Electron capture from hydrogen (n = 1) into N⁶⁺ (n = 5)

An electron in ℝ³ has H = −½Δ − 7/r_A − 1/r_B in atomic units, with A and B fixed R apart. In ξ = (r_A+r_B)/R and η = (r_B−r_A)/R, the level 5gσ of NH⁷⁺ has axial angular momentum m = 0, no node in ξ and 4 nodes in η, and 6hσ has one more in η (the names are those of the united atom). How close do their energies E come for 9 ≤ R ≤ 15?

Bounds are rounded outwards (lower ones down, upper ones up). Percentages and the tables' bounds on the gap come from the printed numbers.

A's n = 5 parabolic state with n₁ = 0, n₂ = 4 has E ≈ −49/50 − 1/R − 30/(7R²) − 900/(49R³), and B's n = 1 state with n₂ = 0 has E ≈ −1/2 − 7/R. To order 1/R these uncertified curves meet at 6/(12/25) = 12.5, and with all their terms at 11.4. Their combinations have 4 + 0 = 4 or 5 nodes in η.

With E = −2p²/R², 2r_Ar_B(H−E) is the sum of X = −∂(ξ²−1)∂ + p²(ξ²−1) − 8Rξ on ξ > 1 and Y = −∂(1−η²)∂ + p²(1−η²) − 6Rη on |η| < 1. Both levels use X's lowest eigenvalue α, with Y's fifth or sixth β. Those never coincide, so 5gσ and 6hσ can't cross. As α + β grows with p and vanishes at a level, the level is above a trial energy exactly when α + β > 0 there. On Laguerre and Legendre series, X and Y are diagonal plus a sum of squares. Dropping the squares beyond a cut gives exact floors under α and β, and zeroing the coefficients beyond it gives ceilings.
At R = 11.6 and p = 8.65, 5gσ has α ≤ −80.5 and β ≤ 79.9, so α + β ≤ −0.6, and 6hσ has α ≥ −80.6 and β ≥ 80.8, so α + β ≥ 0.2. In Y, 74.82(1−η²) − 69.60η crests at η = −0.47 with the value 91.0, 11.1 above 5gσ's β ≈ 79.9, so the electron has to tunnel from B to A.

At 11.6, cuts at N Laguerre and L Legendre terms give:
N | L | 5gσ | 6hσ | apart by at least | time
2 | 7 | [−10.5, −1.0] | [−5.9, −0.7] | overlap | 10 ms
2 | 9 | [−3.89, −1.11] | [−2.81, −0.91] | overlap | 10 ms
2 | 11 | [−1.77, −1.11] | [−1.17, −1.03] | overlap | 10 ms
2 | 13 | [−1.184, −1.118] | [−1.126, −1.093] | overlap | 10 ms
2 | 15 | [−1.138, −1.124] | [−1.118, −1.101] | 0.006 | 20 ms
3 | 17 | [−1.1261, −1.1258] | [−1.1026, −1.1024] | 0.0232 | 20 ms

From 9 to 15 the two trade places. The last column has each one's probability (uncertified) of being on B's side of the crest in Y's potential.
R | 5gσ | 6hσ | gap ≤ | on B
9 | [−1.31, −1.30] | [−1.16, −1.15] | 0.16 | 0.80, 0.19
10 | [−1.221, −1.220] | [−1.142, −1.141] | 0.080 | 0.79, 0.19
11 | [−1.155, −1.154] | [−1.120, −1.119] | 0.036 | 0.66, 0.32
11.6 | [−1.12589, −1.12588] | [−1.10248, −1.10247] | 0.0235 | 0.31, 0.68
12 | [−1.114, −1.113] | [−1.087, −1.086] | 0.028 | 0.10, 0.89
13 | [−1.097, −1.096] | [−1.043, −1.042] | 0.055 | 0.01, 0.98
15 | [−1.08, −1.07] | [−0.97, −0.96] | 0.12 | <0.01, >0.99

A table says nothing between its rows, but the product RE falls as R grows, by the virial theorem. So on a stretch [x, y] the gap is at least (y × 6hσ's floor at y − x × 5gσ's ceiling at x)/y. For instance,
on [13.9, 15], (13.9×1.084 − 15×0.97)/15 ≥ 0.0345;
on [13.15, 13.9], (13.15×1.094 − 13.9×1.007)/13.9 ≥ 0.0279;
on [12.66, 13.15], (12.66×1.101 − 13.15×1.037)/13.15 ≥ 0.0229;
on [11.61, 11.71], (11.61×1.1255 − 11.71×1.0985)/11.71 ≥ 0.0173;
on [11.5, 11.61], (11.5×1.1297 − 11.61×1.1022)/11.61 ≥ 0.0167;
on [11.38, 11.5], (11.38×1.1349 − 11.5×1.106)/11.5 ≥ 0.0170;
on [9.3, 10.21], (9.3×1.276 − 10.21×1.137)/10.21 ≥ 0.0252;
on [9, 9.3], (9×1.3 − 9.3×1.16)/9.3 ≥ 0.0980.
17 stretches prove a gap of at least 0.0150, 34 stretches (0.8 s) prove 0.0215, and 71 stretches (1.3 s) prove 0.0230. So the least gap is in [0.0230, 0.0235], which fixes it to 2.2%; its top end is 4.7% of hydrogen's n = 1 binding energy.

The slopes of the two series differ by 6/R² − 8.57/R³ − 55.1/R⁴ = 0.0361 at R = 11.6. With that, Landau–Zener theory (no bound) gives even odds of capture in one passage at the radial speed π(0.0235)²/(2 ln 2 × 0.0361) = 0.035.